Two electrons in an elliptic quantum dot

Two electrons in a trap with frequencies 1 and 1.5 have the relative Hamiltonian H = p² + ¼[x² + 2.25y²] + λ/r on ℝ², in oscillator units, with λ = 2. E₁ ≤ E₂ ≤ … are its singlet levels that are even in x and even in y.

Bounds, including ρ, are rounded outwards (lower ones down, upper ones up). Gaps come from the printed numbers.

At λ = 0, the levels (i + ½) + 1.5(j + ½), with i even and j even, begin with 1.25 at (0, 0), 3.25 at (2, 0), 4.25 at (0, 2), 5.25 at (4, 0) and 6.25 at (2, 2). The tangent 2/r ≥ 3/1.72 − r²/1.72³ takes 0.7861 off each squared trap frequency, leaving modes 0.4625 and 1.2099. So E₁ ≥ 2.580 from 1.7442 + 0.5 × 0.4625 + 0.5 × 1.2099 and E₂ ≥ 3.505 from 1.7442 + 2.5 × 0.4625 + 0.5 × 1.2099.

Trial functions are rᵏ cos lθ exp(−0.3r²), with θ the angle from the x axis and |l| ≤ k ≤ D, where the two lowest powers of l = 0 enter only as 1 + λr to keep ⟨H²⟩ finite. H sends rᵏ to (l² − k²)rᵏ⁻² + λrᵏ⁻¹ + (1.2k + 1.2)rᵏ + (0.2025 − 0.3125 cos²θ)rᵏ⁺², and between l = 0, 2 and 4, cos²θ has diagonal 1/2, 1/2, 1/2 and couplings √(1/8) and 1/4.

Levels rise with λ, and if Eₙ₊₁ ≥ ρ, a state with mean η < ρ and variance σ² proves Eₙ ≥ η − σ²/(ρ − η). So start from E₅ ≥ 6.25, and raise λ while the Ritz value of E₄ (D = 28) stays under that.
λ | Ritz values just below η | η − σ²/(ρ − η) | from here on
1.6 | 2.86, 4.31, 5.38 | 6.1741 − (6.2×10⁻²⁰)/(6.25 − 6.1741) | E₄ ≥ 6.174

At λ = 2, take ρ = 6.174. On the lowest three Ritz vectors, each negative eigenvalue μ of H − ρ against (H − ρ)² gives one of Lehmann's lower bounds ρ + 1/μ, from E₃ down. E₁'s gap is relative to its Coulomb shift 1.91.
D | functions | E₃ | E₂ | E₁ | σ² for E₁ | gap | time
4 | 8 | [5.49, 5.65] | [4.519, 4.551] | [3.15474, 3.15531] | 0.0016 | 0.030% | 8 ms
6 | 15 | [5.608, 5.620] | [4.5384, 4.5397] | [3.155010, 3.155023] | 3.7×10⁻⁵ | 0.00068% | 9 ms
8 | 24 | [5.61801, 5.61845] | [4.539341, 4.539377] | [3.15501775, 3.15501800] | 7.1×10⁻⁷ | 1.3×10⁻⁵% | 10 ms
12 | 48 | [5.61841553, 5.61841584] | [4.539370374, 4.539370393] | [3.155017922, 3.155017923] | 2.0×10⁻¹⁰ | 5.2×10⁻⁸% | 20 ms
For E₁ alone, ρ = 3.505 would have served too. E₁'s trial state has weights 0.9243, 0.0742, 0.0015 in l = 0, 2, 4, and under 0.0001 in each other l.